Ground-state bootstrap of a chain of quartic oscillators

On the whole of ℝ³, with ħ = 1, H = ½(p_x² + p_y² + p_z²) + V and
  V = (x² + y² + z²) + 0.1(x⁴ + y⁴ + z⁴) + 0.5(x − y)² + 0.5y²z² − 0.1(x + y + z).
Bound the ground energy E₀ on both sides.

Bounds, including derived ones, are rounded outwards (lower ones down, upper ones up). Widths, growth factors and percentages come from the printed numbers, and keep two significant digits.

Expanded, V = 0.1x⁴ + 0.1y⁴ + 0.5y²z² + 0.1z⁴ + 1.5x² − xy + 1.5y² + z² − 0.1x − 0.1y − 0.1z. The partial derivatives of V are
  V_x = 0.4x³ + 3x − y − 0.1
  V_y = 0.4y³ + yz² − x + 3y − 0.1
  V_z = y²z + 0.4z³ + 2z − 0.1
Stationarity, ⟨[H, O]⟩ = 0, gives
  O = xp_x: ⟨p_x²⟩ = 0.4⟨x⁴⟩ + 3⟨x²⟩ − ⟨xy⟩ − 0.1⟨x⟩
  O = yp_y: ⟨p_y²⟩ = 0.4⟨y⁴⟩ + ⟨y²z²⟩ − ⟨xy⟩ + 3⟨y²⟩ − 0.1⟨y⟩
  O = zp_z: ⟨p_z²⟩ = ⟨y²z²⟩ + 0.4⟨z⁴⟩ + 2⟨z²⟩ − 0.1⟨z⟩
  O = p_x: 0.4⟨x³⟩ + 3⟨x⟩ − ⟨y⟩ − 0.1 = 0
  O = p_y: 0.4⟨y³⟩ + ⟨yz²⟩ − ⟨x⟩ + 3⟨y⟩ − 0.1 = 0
So E₀ = ⟨ε⟩, with ε = 0.3x⁴ + 0.3y⁴ + 1.5y²z² + 0.3z⁴ + 3x² − 2xy + 3y² + 2z² − 0.15x − 0.15y − 0.15z.

Every state has ⟨O†O⟩ ≥ 0, and the ground state also has ⟨O†[H, O]⟩ ≥ 0, as O cannot lower its energy. For O = ∂_x + W, with a polynomial W, these are ⟨P⟩ ≥ 0 and ⟨N⟩ ≥ 0, where
  P = xV_x + W² − W_x, N = ½V_xx − 2WV_x + 0.5|∇W|², and likewise in the other variables.

From below:
  O = ∂_x − 0.1 + 1.7x − 0.3y: P₁ = 0.4x⁴ + 5.89x² − 2.02xy + 0.09y² − 0.44x + 0.06y − 1.69
  O = ∂_y − 0.1 − 0.3x + 1.8y: P₂ = 0.4y⁴ + y²z² + 0.09x² − 2.08xy + 6.24y² + 0.06x − 0.46y − 1.79
  O = ∂_z − 0.1 + 1.5z: P₃ = y²z² + 0.4z⁴ + 4.25z² − 0.4z − 1.49
  ε − 0.51P₁ − 0.49P₂ − 0.5P₃ − 0.02V_x − 0.02V_y − 0.02V_z = 0.096x⁴ + 0.104y⁴ + 0.51y²z² + 0.1z⁴ − 0.008x³ − 0.008y³ − 0.02y²z − 0.02yz² − 0.008z³ − 0.048x² + 0.0494xy − 0.1035y² − 0.125z² + 0.005x + 0.0048y + 0.01z + 2.49
This is 2.433 plus a sum of squares, whose exact Gram matrix has size 9.
Hence E₀ ≥ 2.433.

From above:
  O = ∂_x + 1.8x: N₄ = −1.44x⁴ − 10.2x² + 3.6xy + 0.36x + 3.12
  O = ∂_y + 1.9y: N₅ = −1.52y⁴ − 3.8y²z² + 3.8xy − 10.8y² + 0.5z² + 0.38y + 3.305
  O = ∂_z + 1.7z: N₆ = −3.4y²z² − 1.36z⁴ + 0.5y² − 6.2z² + 0.34z + 2.445
  −ε − 0.29N₄ − 0.28N₅ − 0.31N₆ − 0.02V_x − 0.02V_y − 0.02V_z = 0.1176x⁴ + 0.1256y⁴ + 0.618y²z² + 0.1216z⁴ − 0.008x³ − 0.008y³ − 0.02y²z − 0.02yz² − 0.008z³ − 0.042x² − 0.108xy − 0.131y² − 0.218z² + 0.0056x + 0.0036y + 0.0046z − 2.58215
This is −2.693 plus a sum of squares, whose exact Gram matrix has size 10.
Hence E₀ ≤ 2.693.

Give weight 1 to x, y and z and weight 2 to each momentum. Both conditions, for all O up to a total weight, and stationarity, for products of two such O, form a semidefinite program in the moments. Its least and greatest ⟨H⟩ bound E₀, and its duals are checked exactly. The width between the bounds is relative to the zero-point energy, E₀ − min V ≈ 2.54.

constraints | free moments | lower | upper | width | seconds
⟨V⟩ with position moments only | 34 | −0.0075 | none | — | 0.02
weight 2, without ⟨O†[H, O]⟩ ≥ 0 | 28 | 2.457 | none | — | 0.02
weight 2 (13 operators) | 46 | 2.457 | 2.633 | 0.069 | 0.05
weight 3 (32 operators) | 134 | 2.535698 | 2.5380 | 9.1×10⁻⁴ | 1
weight 4 (71 operators) | 263 | 2.53577730 | 2.5357817 | 1.7×10⁻⁶ | 19

Trial states give E₀ ≤ 2.557 (Hartree product) and E₀ ≤ 2.53577740 (24 oscillator states a variable). The bootstrap's upper bound passes the first at weight 3.

With constraints left out at weight 3, each bound's distance from the opposite end of the best interval, [2.53577730, 2.53577740], grows by the factor in brackets:

restriction | lower | upper
momenta appear in no product | 2.53517 (×7.6) | 2.620 (×38)
⟨O†[H, O]⟩ ≥ 0 only to weight 2, stationarity kept | 2.457 (×990) | 2.633 (×44)
⟨O†O⟩ only to weight 2 | 2.458 (×980) | 2.633 (×44)
no O of weight 3 acts on x | 2.519 (×210) | 2.556 (×9.1)
no O of weight 3 acts on y | 2.497 (×490) | 2.581 (×20)

The same constraints bound other means. The further columns are uncertified.

mean of | certified at weight 3 | a loose optimum at weight 2, without ⟨O†[H, O]⟩ ≥ 0 | Hartree product state
x | [0.04160, 0.04198] | 0.041 | 0.042
y | [0.03885, 0.03968] | 0.038 | 0.039
z | [0.0376, 0.0388] | 0.037 | 0.038
x² | [0.28440, 0.28479] | 0.30 | 0.28
y² | [0.27226, 0.27321] | 0.29 | 0.26
z² | [0.3090, 0.3104] | 0.33 | 0.31
xy | [0.04212, 0.04255] | 0.049 | 0.0016
yz | [0.0008, 0.0020] | 0.0013 | 0.0015
xz | [0.00134, 0.00180] | 0.0015 | 0.0016

The covariance of x and y is in [0.04045, 0.04094], so they are correlated. A Gaussian with variances 0.27, 0.26 and 0.31, centred at (0.04, 0.04, 0.04), gives E₀ ≤ 2.5574, above the best upper bound by 0.85% of the zero-point energy. The harmonic approximation min V + ½Σω, with min V ≈ −0.0075 and ω ≈ 1.41, 1.42, 2.00, gives 2.4075, which is provably too low.